A ring of 21 squares around 1/10 of a flux quantum

· A · B C D E F
G H I J ○ K L ·
M ○ ○ ○ ○ N · ·
O P Q R S T · ·
U · · · · · · ·

A flux f = 1/10 threads the hole ○, and the lettered unit squares are field-free, with Neumann walls. Bound the lowest eigenvalue λ₁ of the continuum magnetic Laplacian.

Bounds, including those on the difference between two levels, are rounded outwards (lower ones down, upper ones up). Gaps and that difference come from the printed bounds.

For an upper bound, let ψ have constant modulus, and let its phase change only across the strips from the hole to the outside: C, I, M, N, P, Q, R and S of length 1; AH, BJ and KL of length 2; GHIJ of length 4. They cross at right angles in H, I and J, and add like resistors, to Σ1/length = 39/4, so λ₁ ≤ (π/5)²/(21×39/4) ≤ 0.00193.

From below, split ψ into its means on the squares and a remainder, which costs at least π². That gives 1/λ₁ ≤ 1/a + 1/π², where a is the lowest level of the squares' graph Laplacian, with the phase π/5 on OP. Less 0.00119, that matrix has these Gaussian pivots:

square | neighbours | diagonal | pivot
A | H | 0.99881 | 0.999
B | C J | 1.99881 | 1.999
C | B D | 1.99881 | 1.499
D | C E K | 2.99881 | 2.331
E | D F L | 2.99881 | 2.570
F | E | 0.99881 | 0.610
G | H M | 1.99881 | 1.999
H | A G I | 2.99881 | 1.497
I | H J | 1.99881 | 1.331
J | B I | 1.99881 | 0.519
K | D L N | 2.99881 | 2.389
L | E K | 1.99881 | 0.632
M | G O | 1.99881 | 1.109
N | K T | 1.99881 | 1.095
O | M P U | 2.99881 | 2.087
P | O Q | 1.99881 | 1.520
Q | P R | 1.99881 | 1.341
R | Q S | 1.99881 | 1.253
S | R T | 1.99881 | 1.201
T | N S | 1.99881 | 0.221
U | O | 0.99881 | 5.1×10⁻⁵

All 21 are positive, so a > 0.00119 and λ₁ ≥ 0.00118. On Crouzeix–Raviart triangles of diameter h:

h | edges | Liu's bound | linear Ritz | gap/Ritz | time
1 | 146 | 0.00131 | 0.00161 | 19% | 10 ms
1/2 | 544 | 0.00138 | 0.00151 | 8.6% | 30 ms
1/4 | 2096 | 0.001419 | 0.001467 | 3.3% | 50 ms
1/8 | 8224 | 0.001432 | 0.001452 | 1.4% | 0.3 s

Given Liu's bound on a higher level, Lehmann–Goerisch with quartic elements encloses two.

f | graph bound | given | λ₁ | λ₂ | strips' bound
1/10 | 0.00118 | λ₃ ≥ 0.183 | 0.001441 to 0.001442 | 0.1033 to 0.1034 | 4π²/20475 ≤ 0.00193
1/5 | 0.00474 | λ₃ ≥ 0.204 | 0.005747 to 0.005748 | 0.08640 to 0.08642 | 16π²/20475 ≤ 0.00772
3/10 | 0.0105 | λ₃ ≥ 0.227 | 0.01284 to 0.01285 | 0.06828 to 0.06829 | 4π²/2275 ≤ 0.0174
2/5 | 0.0185 | λ₃ ≥ 0.248 | 0.02248 to 0.02249 | 0.05154 to 0.05155 | 64π²/20475 ≤ 0.0309
9/20 | 0.0232 | λ₃ ≥ 0.255 | 0.02787 to 0.02788 | 0.04433 to 0.04434 | 9π²/2275 ≤ 0.0391
1/2 | 0.0264 | λ₃ ≥ 0.258 | 0.03136 to 0.03137 | 0.04023 to 0.04024 | 4π²/819 ≤ 0.0483

At f = 1/2 they avoid crossing by 0.00886 to 0.00888, and the lower quartic state has these probabilities, in percent and uncertified:

  · 4.4   · 7.7 8.2 8.6 9.0 9.5
2.8 4.1 5.7 7.0   ○ 7.8 8.5   ·
1.6   ○   ○   ○   ○ 5.9   ·   ·
0.6 0.1 0.2 1.0 2.6 4.2   ·   ·
0.5   ·   ·   ·   ·   ·   ·   ·